Three spin-½ fermions on a ring with a barrier

Three spin-½ fermions (ħ = m = 1) move in the continuum on a ring of circumference 8, with −4 ≤ x ≤ 4, in the potential v(x) = 2χ[−0.5, 0.5], where χ is 1 on its interval and 0 elsewhere. They have the softened dipolar repulsion w(r) = 1/(r² + 1)^(3/2) along the chord r = (8/π)|sin(πΔx/8)|. E is the lowest doublet without flux. What does a flux Φ of half a quantum do?

Bounds, including those on w and one-particle levels, are rounded outwards (lower ones down, upper ones up). Tabulated gaps come from the printed numbers.

The lowest one-particle levels are:
Φ | orbital | free wavenumber | energy to first order in v | certified at least
0 | 1 | 0 | 0 + 0.250 | 0.071
0 | 2, 3 | ±(1/4)π | 0.308 + 0.250 ± 0.225 | 0.327, 0.629
0 | 4, 5 | ±(1/2)π | 1.234 + 0.250 ± 0.159 | 1.305, 1.693
½ | 1, 2 | ±(1/8)π | 0.077 + 0.250 ± 0.244 | 0.081, 0.283
½ | 3, 4 | ±(3/8)π | 0.694 + 0.250 ± 0.196 | 0.735, 1.102
Dropping w gives E ≥ 2 × 0.071 + 0.327 = 0.469, and w ≥ w(8/π) ≥ 0.048 for each of three pairs raises that to 0.613.

A preliminary trial state gives E ≤ 1.09. Bazley's inequality w ≥ P[P(w + c)⁻¹P]⁻¹P − c holds for any projection P and shift c > 0. If P keeps the orbital products with energy under the cutoff 1.09 + 3c, all others stay at or above 1.09, and a finite matrix gives the bound. Projected singly, the pairs in the orbitals (1,1,2), even or odd under exchange, would trade means for harmonic means:
pair | number | ⟨w⟩ | 1/⟨1/(w + 0.05)⟩ − 0.05
(1,1) even | 1 | 0.337 | 0.160
(1,2) odd | 1.5 | 0.270 − 0.171 ≈ 0.099 | 0.076
(1,2) even | 0.5 | 0.270 + 0.171 ≈ 0.441 | 0.241
First order is about 0.469 + 0.337 + 1.5 × 0.099 + 0.5 × 0.441 ≈ 1.175. The cutoff 1.24 keeps five doublets and gives 0.934. The best trial state's main configurations in the first eight orbitals have these uncertified weights.
orbitals | energy | in that matrix's lowest state | in the best trial state
(1,1,2) | 2 × 0.071 + 0.327 = 0.469 | 0.9771 | 0.9172
(1,2,3) | 0.071 + 0.327 + 0.629 = 1.027 | 0.0229 | 0.0464
(2,3,3) | 0.327 + 2 × 0.629 = 1.585 | left out | 0.0151
(1,1,4) | 2 × 0.071 + 1.305 = 1.447 | left out | 0.0082
(1,3,4) | 0.071 + 0.629 + 1.305 = 2.005 | left out | 0.0042
(1,2,5) | 0.071 + 0.327 + 1.693 = 2.091 | left out | 0.0040
(2,4,4) | 0.327 + 2 × 1.305 = 2.937 | left out | 0.0014
all others | – | under 0.0005 | 0.0035

Rayleigh–Ritz gives upper bounds, and gaps are relative to w's effect, 0.620.
c | cutoff | states | lower | upper | gap | time
0.05 | 1.24 | 5 | 0.93 | 1.15 | 35% | 30 ms
0.3 | 1.99 | 13 | 1.034 | 1.114 | 13% | 40 ms
1 | 4.09 | 52 | 1.0821 | 1.0912 | 1.5% | 40 ms
2 | 7.09 | 132 | 1.0875 | 1.0889 | 0.23% | 60 ms
5 | 16.09 | 482 | 1.088435 | 1.088518 | 0.013% | 0.18 s
10 | 31.09 | 1344 | 1.088475 | 1.088501 | 0.0042% | 1.3 s
So 1.088475 ≤ E ≤ 1.088501. Even without w, the enclosures of the orbital energies would leave a gap of 1.4×10⁻⁵. The trial state has ⟨Σw⟩ ≈ 0.542 and largest natural occupations 1.926, 0.996, 0.067, 0.009.

The same method encloses the other states.
state | bound without w | main orbitals and weight | lower | upper | minus E
lowest quartet at Φ = 0 | 1.027 | (1,2,3), 99% | 1.385624 | 1.385668 | [0.297123, 0.297193]
lowest doublet at Φ = ½ | 0.445 | (1,1,2), 92% | 1.064803 | 1.064831 | [−0.023698, −0.023644]
lowest quartet at Φ = ½ | 1.099 | (1,2,3), 99% | 1.456216 | 1.456251 | [0.367715, 0.367776]
The flux lowers the ground state by between 0.023644 and 0.023698. The ground state is a doublet at both fluxes.

Other repulsions give:
w | ground state at Φ = 0 | at Φ = ½ | shift
0.1/(r² + 1)^(3/2) | doublet [0.53948, 0.53950] | doublet [0.51643, 0.51646] | [−0.02307, −0.02302]
0.25/(r² + 1)^(3/2) | doublet [0.64037, 0.64041] | doublet [0.61727, 0.61731] | [−0.02314, −0.02306]
0.5/(r² + 1)^(3/2) | doublet [0.79959, 0.79965] | doublet [0.77639, 0.77645] | [−0.02326, −0.02314]
1.5/(r² + 1)^(3/2) | doublet [1.34416, 1.34424] | doublet [1.31958, 1.31968] | [−0.02466, −0.02448]